The ground-state spin of Fe₆ as a 6-site fragment of the face-centred cubic lattice

All 6 sites are Fe³⁺ (s = 5/2). H = Σ J Sᵢ·Sⱼ over 8 bonds (model values, cm⁻¹):
J = 60 on 1–2, 2–4, 3–6, 5–6
J = 40 on 1–3, 2–5, 3–5, 4–5
Without diagonalizing, which total spin from 0 to 15 has the least energy E(S)? M is the total Sᶻ.

Bounds are rounded outwards (lower ones down, upper ones up). Differences and the percentage come from the printed bounds.

Lieb–Mattis fails on the loop 2–4–5–2, with its 3 antiferromagnetic bonds. A best collinear state turns 2, 3, 5 down and frustrates 2–5, 3–5, for an energy −2500 + 2×500 = −1500 and |M| = 0.

S(A) sums the spins on the sites A, and a ⊗ b → c gives the sizes of two spins and of their sum. In a coupled state Sᵢ acts as gᵢS(A) (projection theorem), with g = 1 at first. Joining A to B adds the energy K times the product S(A)·S(B), where K = Σ J gᵢgⱼ over the bonds between them:
  Align S(2,3) to 5: g = 1/2.
  Align S(4,6) to 5: g = 1/2.
  S₁ with S(2,3), 5/2 ⊗ 5 → 5/2: product (8.75 − 8.75 − 30)/2 = −15, K = 60×(1/2) + 40×(1/2) = 50, energy −750; g scales by (8.75 − 15)/8.75 = −5/7 and 12/7.
  S(1,2,3) with S₅, 5/2 ⊗ 5/2 → 4: product (20 − 8.75 − 8.75)/2 = 1.25, K = 2×40×(6/7) = 480/7, energy 600/7; g scales by 1/2 and 1/2.
  S(1,2,3,5) with S(4,6), 4 ⊗ 5 → 1: product (2 − 20 − 30)/2 = −24, K = 2×60×(3/7)×(1/2) + 40×(1/2)×(1/2) + 60×(1/2)×(1/2) = 355/7, energy −8520/7.
So min E ≤ −750 + 600/7 − 8520/7 = −13170/7, with S = 1. A matrix-product state certifies E(1) ≤ −1952.3. Any sector with a lower bound above that is out.

Split H − 240M into solvable pieces, whose minima add up to a lower bound. M′ is a piece's own M:
  40 S₁·S₂ − 50M′ is least at 5/2 ⊗ 5/2 → 1: 40×(−7.75) − 50×1 = −360
  32 S₁·S₃ − 64M′ is least at 5/2 ⊗ 5/2 → 1: 32×(−7.75) − 64×1 = −312
  12 S₃·S₆ − 40M′ is least at 5/2 ⊗ 5/2 → 3: 12×(−2.75) − 40×3 = −153
  20 S₅·S₆ − 40M′ is least at 5/2 ⊗ 5/2 → 1: 20×(−7.75) − 40×1 = −195
  20 S₂·S(1,4) − 90M′ is least at 5/2 ⊗ 5 → 7/2: 20×(−11.5) − 90×(7/2) = −545
  8 S₃·S(1,6) − 36M′ is least at 5/2 ⊗ 5 → 7/2: 8×(−11.5) − 36×(7/2) = −218
  20 S(2,4,5)² − 100M′ is least at spin 3/2: 20×3.75 − 100×(3/2) = −75
  20 S(3,5,6)² − 100M′ is least at spin 3/2: 20×3.75 − 100×(3/2) = −75
Bonds in several pieces get their full J: 40 + 20 = 60 on 1–2, 2–4, 5–6; 32 + 8 = 40 on 1–3; 40 + 12 + 8 = 60 on 3–6. The pieces' fields total 90 + 64 + 50 + 36 = 240 on 1; 100 + 90 + 50 = 240 on 2; 100 + 64 + 40 + 36 = 240 on 3; 100 + 90 = 190 on 4; 2×100 + 40 = 240 on 5; 100 + 2×40 + 36 = 216 on 6. The field missing on single spins costs at most 50×(5/2) + 24×(5/2) = 185. Subtract the squares' s(s+1) terms, 1050. The sum is −360 − 312 − 153 − 195 − 545 − 218 − 75 − 75 − 185 − 1050 = −3168, so at M = S, E(S) ≥ −3168 + 240S. That reaches −1952.3 at S ≈ 5.07, and excludes S ≥ 6.

A moment bound minimizes ⟨H⟩ requiring only ⟨O†O⟩ ≥ 0 for spin polynomials O of a given degree (at degree 3, scalars and vectors on connected sites), and that S² acts as S(S+1) in the moments used. Optimality adds two facts about a sector's lowest state: ⟨[H, Sᵢ·Sⱼ×Sₖ]⟩ = 0, and ⟨[O, [H, O]]⟩ ≥ 0 for O = Σ c Sᵢ·Sⱼ. Certified bounds on E(S) (costs are for S = 1), with a dash where one wasn't run:
S | multiplets | degree 1 (15 moments, <0.1 s) ≥ | degree 2 (135, <0.1 s) ≥ | + optimality (135, <0.1 s) ≥ | + degree 3 (545, 0.3 s) ≥ | trial ≤
0 | 111 | −2111.5 | −1919.3 | −1917.6 | −1910.3 | −1909.5
1 | 315 | −2243.1 | −1965.4 | −1963.3 | −1953.2 | −1952.3
2 | 475 | −2247.1 | −1949.1 | −1946.7 | −1935.6 | −1934.5
3 | 575 | −2189.4 | −1876.4 | – | – | –
4 | 609 | −2079.5 | −1753.6 | – | – | –
5 | 581 | −1924.9 | – | – | – | –
At S = 0 the degree 3 minimization didn't converge, so that bound holds but may be needlessly low.
The spins not listed are already excluded.

Degree 1 removes S = 5; degree 2 removes S = 0, 2, 3 and 4. E(1) is enclosed to 0.9 cm⁻¹ (0.046% of 1952.3). So the ground state has S = 1, and not the collinear 0. The lowest level of another spin lies between −1935.6 + 1952.3 = 16.7 and −1934.5 + 1953.2 = 18.7 cm⁻¹ higher.

Uncertified mean ⟨Sᶻᵢ⟩ at M = S = 1 in the last relaxation (trial state in brackets): 1.25 (1.25) on {1}, −1.13 (−1.14) on {2}, −1.14 (−1.15) on {3}, 1.47 (1.46) on {4}, −0.59 (−0.58) on {5}, 1.15 (1.15) on {6}. Over all sites they add up to M, apart from rounding.